Gap of a valence-bond solid of spins 5/2 and 2

An infinite chain repeats the sites A, B, C, D, of spins 5/2, 2, 2, 5/2. H = Σhᵢ has 3P(7/2) + 3P(9/2) on AB, P(3) + P(4) on BC, 3P(7/2) + 3P(9/2) on CD and 4P(3) + 4P(4) + 4P(5) on DA, where P(J) projects two neighbours on total spin J. Bound the bulk gap Δ.

All bounds are rounded outwards (lower ones down, upper ones up). The percentage width comes from the printed bounds, as does the percentage after “at least”, which is rounded down.

The ground state Ω has n = 2, 2, 2, 3 spin-½ singlets on AB, BC, CD, DA, which caps J at 5/2, 2, 5/2, 2, and is unique by the AKLT argument. With x = Sᵢ·Sᵢ₊₁:
AB, CD: J = 1/2, 3/2, 5/2, 7/2, 9/2 has x = −7, −11/2, −3, 1/2, 5, so h = −(x + 7)(2x + 11)(x + 3)(6x − 35)/3360
BC: J = 0, 1, 2, 3, 4 has x = −6, −5, −3, 0, 4, so h = −(x + 6)(x + 5)(x + 3)(3x − 14)/1260
DA: J = 0, 1, 2, 3, 4, 5 has x = −35/4, −31/4, −23/4, −11/4, 5/4, 25/4, so h = (4x + 35)(4x + 31)(4x + 23)(48x² − 408x + 755)/3225600

Upper bounds. The single mode ΣuᵢSᵢᶻΩ is orthogonal to Ω. Sᵢᶻ raises a bond's total spin J by at most 1, so the bond costs K|uᵢ − uᵢ₊₁|², with K the product of the top J's probability, the mean squared matrix element and the first penalty. Correlations are ⟨SᵢᶻSⱼᶻ⟩ = (Sᵢ+1)(Sⱼ+1)/3 times −n/(n+2) for each bond between.
bond | J: probability | squared element | K | −n/(n+2)
AB | 1/2: 3/10, 3/2: 21/50, 5/2: 7/25 | 5/2 → 7/2: 6/7 | 18/25 | −1/2
BC | 0: 1/5, 1: 9/20, 2: 7/20 | 2 → 3: 4/5 | 7/25 | −1/2
CD | 1/2: 3/10, 3/2: 21/50, 5/2: 7/25 | 5/2 → 7/2: 6/7 | 18/25 | −1/2
DA | 0: 2/9, 1: 7/15, 2: 14/45 | 2 → 3: 27/20 | 42/25 | −3/5
For uᵢ = (−1)ⁱ a cell has energy 68/5 and squared norm 4541/111, so Δ ≤ 0.333. Multiplying uᵢ by 1, 5, 5, 1 on A, B, C, D changes these to 2164/25 and 37085/111, so Δ ≤ 0.260. Optimizing a plane wave that alters Ω's matrix-product tensors on 1, 2, 3 sites (29, 145, 685 parameters, 3 s) gives Δ ≤ 0.240, 0.193, 0.183 at a phase per cell of 0. On 2 sites, waves with Sᶻ = 0, 1, 2 give 0.193, 0.193, 0.542.

On three sites the penalized spins of the two bonds overlap by 6j symbols. The lowest sectors of h₁ + h₂ with several states in which both bonds can be penalized:
sites | total spin | bond spins | overlaps | least nonzero level
ABC | 5/2 | 7/2,9/2 × 3,4 | [[22√7/105,8√5/105], [√35/42,1/42]] | 8575E⁴ − 68600E³ + 179473E² − 169092E + 49653 = 0, E = 0.5615
ABC | 7/2 | 7/2,9/2 × 3,4 | [[√210/21,√66/21], [√231/42,√15/42]] | 686E⁴ − 5488E³ + 13517E² − 10164E + 1485 = 0, E = 0.1909
ABC | 9/2 | 7/2,9/2 × 3,4 | [[2√21/21,8√3/21], [√15/6,√105/42]] | 6/7
CDA | 2 | 7/2,9/2 × 3,4 | [[22√7/105,8√5/105], [√35/42,1/42]] | 1.372
CDA | 3 | 7/2,9/2 × 3,4,5 | [[29√210/630,13√2/42,√33/63], [√2310/126,√22/42,√3/126]] | 0.3780
CDA | 4 | 7/2,9/2 × 3,4,5 | [[√154/42,3√10/14,√35/21], [√770/42,3√2/14,√7/42]] | (E − 4)(E − 7)(49E² − 343E + 495) = 0, E = (49 − √421)/14
BCD has the same least levels as ABC.
DAB has the same least levels as CDA.
Over all sectors, listed or not, the nonzero levels are at least 0.1909 on ABC and BCD; 0.378 on CDA and DAB. As H² ≥ Σ(hᵢ + hᵢ₊₁)² − Σhᵢ², and h² is at most its largest weight times h, H² ≥ γH holds with γ, set by DA, equal to 0.378 + 0.378 − 4, which is not positive.

Lower bounds. Let εₘ be the least nonzero level of m consecutive terms with open ends. Terms more than 1 apart commute, so their products are ≥ 0, and ‖h‖ ≤ 4. Squaring the block and adding its translates, as Knabe did, then gives Δ ≥ (mεₘ − 4)/(m − 1), which no length below makes positive. More flexibly, a semidefinite program makes Σᵢⱼhᵢhⱼ/(m − |i − j|) − γΣhᵢ/m + Y⊗1 − 1⊗Y ≥ 0 on the block, where Y acts on the excited states of m − 1 terms, within each total spin. Over all translates Y cancels and only distant products are missing, so H² ≥ γH and Δ ≥ γ.
m | largest matrix | εₘ ≥ | its total spin and sites | unknowns in Y | γ | seconds
2 | 5 | 0.1909 | 7/2, ABC | 9 | fails (≈ −1.8) | 0.09
3 | 20 | 0.1638 | 2, ABCD | 170 | fails (≈ −0.12) | 0.4
4 | 95 | 0.1949 | 7/2, ABCDA | 3356 | 0.136 | 15
5 | 470 | 0.2001 | 3/2, ABCDAB | – | not run | 3

What mattered at m = 4. Each version of that inequality is limited by a worst block state (uncertified), whose products at distance 0, 1, … add up to about the best γ, in units of its energy. With Y = 0 it has 20, 30, 30, 20% of its energy on successive terms (averaged over degenerate states), whereas Y forces equal shares, on average over where the block starts.
version | % of its energy in the leading parts of h | products by distance | γ
Y = 0 | DA(3): 32, AB(7/2): 22, CD(7/2): 22, BC(3): 12, the rest: 12 | 3.113, −4.057, 0.524, 0.017 | none
no products beyond distance 1 | DA(3): 25, AB(7/2): 20, CD(7/2): 20, BC(3): 16, the rest: 19 | 2.953, −3.512 | none
full | BC(3): 47, AB(7/2): 16, CD(7/2): 16, DA(3): 14, the rest: 7 | 2.182, −2.342, 0.284, 0.014 | 0.136

So 0.136 ≤ Δ ≤ 0.183, a width of 26% of the upper bound. The bound from the best explicit u above is too high by at least 42%.